Closed-form bounds for a benzenoid C₃₃H₁₉ radical of eight rings in the Hubbard model

The molecule is C₃₃H₁₉, with the SMILES [CH]1C=CC=C2C=C3C(=CC=C4C3=CC3=C5C(=C6C=CC7=CC=CC=C7C6=C3)C=CC=C45)C=C12. Its 33 carbons, numbered in that order, have one π orbital each, and the 40 bonds are 1–2–…–27, 28–29–30–31, 32–33, 1–33, 5–33, 7–12, 8–32, 11–31, 14–27, 15–31, 16–28, 17–26 and 20–25. The Hamiltonian is H = −t Σ hᵢⱼ + U Σ nᵢ↑nᵢ↓, where hᵢⱼ = Σσ (c†ᵢσ cⱼσ + h.c.) hops along a bond. Here t = 1 and U = 4, so energies are in units of t.

We bracket E₀, the lowest energy of this finite lattice model with 33 π electrons, from the bond graph and its spectrum. Working figures are rounded, while bounds come from interval arithmetic.

Bounds are rounded outwards (lower ones down, upper ones up), and working figures to the nearest. Gaps and percentages come from the printed bounds.

The graph is bipartite, with the 17 atoms 1, 3, 5, 7, 9, 11, 13, 15, 17, 19, 21, 23, 25, 27, 28, 30 and 32 on one sublattice and 16 on the other, so by Lieb's theorem the ground state has spin 1/2. Its adjacency matrix A has one zero eigenvalue, and the others are ±x, where y = x² solves y¹⁶ − 40y¹⁵ + 719y¹⁴ − … + 6167 = 0. So x = 2.60883, 2.43795, 2.26676, 2.03088, 1.77388, 1.71680, 1.48007, 1.44481, 1.31462, 1.22366, 1.12409, 1.05311, 0.82896, 0.77877, 0.70619 and 0.47439. Dropping the repulsion gives E₀ ≥ −2Σx ≥ −46.528.

At half filling the repulsion equals 2Σ(nᵢ − 1)². Give each atom all of its repulsion and half of each hop. Its d neighbours act as one orbital with hopping √d/2, so that star's lowest energy is 1 − √(1 + d). With 19 of degree 2 and 14 of degree 3, E₀ ≥ −19×0.7321 − 14×1.0000 = −27.9099.

Langer and Mattis's bound splits H − 33 by spin, into two copies of Tσ + Σsᵢ(nᵢσ − ½), where Tσ is one spin's hopping and sᵢ = 2nᵢ,−σ − 1 = ±1 is conserved. With s the diagonal matrix of those signs, each is at least −½tr√(A² + 1 − (As + sA)). Changing sign on one sublattice reverses only the last term, so by concavity it can be dropped:
E₀ ≥ 33 − tr√(A² + 1) ≈ 33 − 2(2.7939 + 2.6351 + 2.4775 + 2.2637 + 2.0363 + 1.9868 + 1.7862 + 1.7571 + 1.6517 + 1.5803 + 1.5045 + 1.4523 + 1.2989 + 1.2675 + 1.2242 + 1.1068) − 1 = −25.6456, and the certified bound is E₀ ≥ −25.646.

For upper bounds, let the two spins fill the negative levels of −A with opposite staggered potentials ±Δ. At Δ = 1.5, with ω = √(x² + Δ²), each eigenvalue ±x contributes −x²/ω to the hopping energy and Δ/ω to the total staggered moment.

x | eigenvalues | ω | x²/ω | Δ/ω
2.60883 | 2 | 3.0093 | 2.2617 | 0.4985
2.43795 | 2 | 2.8624 | 2.0764 | 0.5240
2.26676 | 2 | 2.7181 | 1.8904 | 0.5519
2.03088 | 2 | 2.5248 | 1.6336 | 0.5941
1.77388 | 2 | 2.3231 | 1.3545 | 0.6457
1.71680 | 2 | 2.2798 | 1.2928 | 0.6580
1.48007 | 2 | 2.1073 | 1.0395 | 0.7118
1.44481 | 2 | 2.0827 | 1.0023 | 0.7202
1.31462 | 2 | 1.9945 | 0.8665 | 0.7521
1.22366 | 2 | 1.9358 | 0.7735 | 0.7749
1.12409 | 2 | 1.8745 | 0.6741 | 0.8002
1.05311 | 2 | 1.8328 | 0.6051 | 0.8184
0.82896 | 2 | 1.7138 | 0.4010 | 0.8752
0.77877 | 2 | 1.6901 | 0.3588 | 0.8875
0.70619 | 2 | 1.6579 | 0.3008 | 0.9048
0.47439 | 2 | 1.5732 | 0.1430 | 0.9535
0.00000 | 1 | 1.5000 | 0.0000 | 1.0000

The hopping energy is −33.3480, and the moment per atom is m = 0.73762. Each atom's double occupancy is (1 − mᵢ²)/4, and uneven moments only lower the total, so this spin-density wave's repulsion is at most 33(1 − m²) ≈ 15.0453, and E₀ ≤ −18.302. A self-consistent unrestricted determinant reaches −18.358, with |n↑ − n↓| = 0.78 (32), 0.77 (1, 4, 6, 9, 13, 19, 21, 27, 28, 30), 0.76 (2, 3, 10, 18, 22, 23, 24, 29), 0.68 (7, 11, 12, 16, 17, 25, 26, 31) and 0.67 (5, 8, 14, 15, 20, 33) on the atoms in brackets.

A product of singlets puts the six-electron ground state on the hexagons {1, 2, 3, 4, 5, 33}, {7, 8, 9, 10, 11, 12}, {14, 15, 16, 17, 26, 27} and {20, 21, 22, 23, 24, 25} (at most −3.6687 each) and the two-electron one on 18–19, 28–29 and 30–31 (2 − √8 = −0.8284 each), and leaves one electron on each of atoms 6, 13 and 32. The other 13 bonds average to zero, so E₀ ≤ −17.160.

With the unrestricted determinant, −25.646 ≤ E₀ ≤ −18.358, a gap of 40% of that state's binding energy from separate atoms. Redoing the closed-form constructions at other U gives:

U | E₀ ≥ | ≤ spin-density wave | ≤ product of singlets | gap to the best of these
0.5 | −42.740 | −42.406 | −34.397 | 0.79%
1 | −39.365 | −38.285 | −31.089 | 2.8%
2 | −33.706 | −30.108 | −25.345 | 12%
8 | −16.718 | −9.758 | −9.608 | 71%
16 | −9.450 | −4.968 | −4.979 | 90%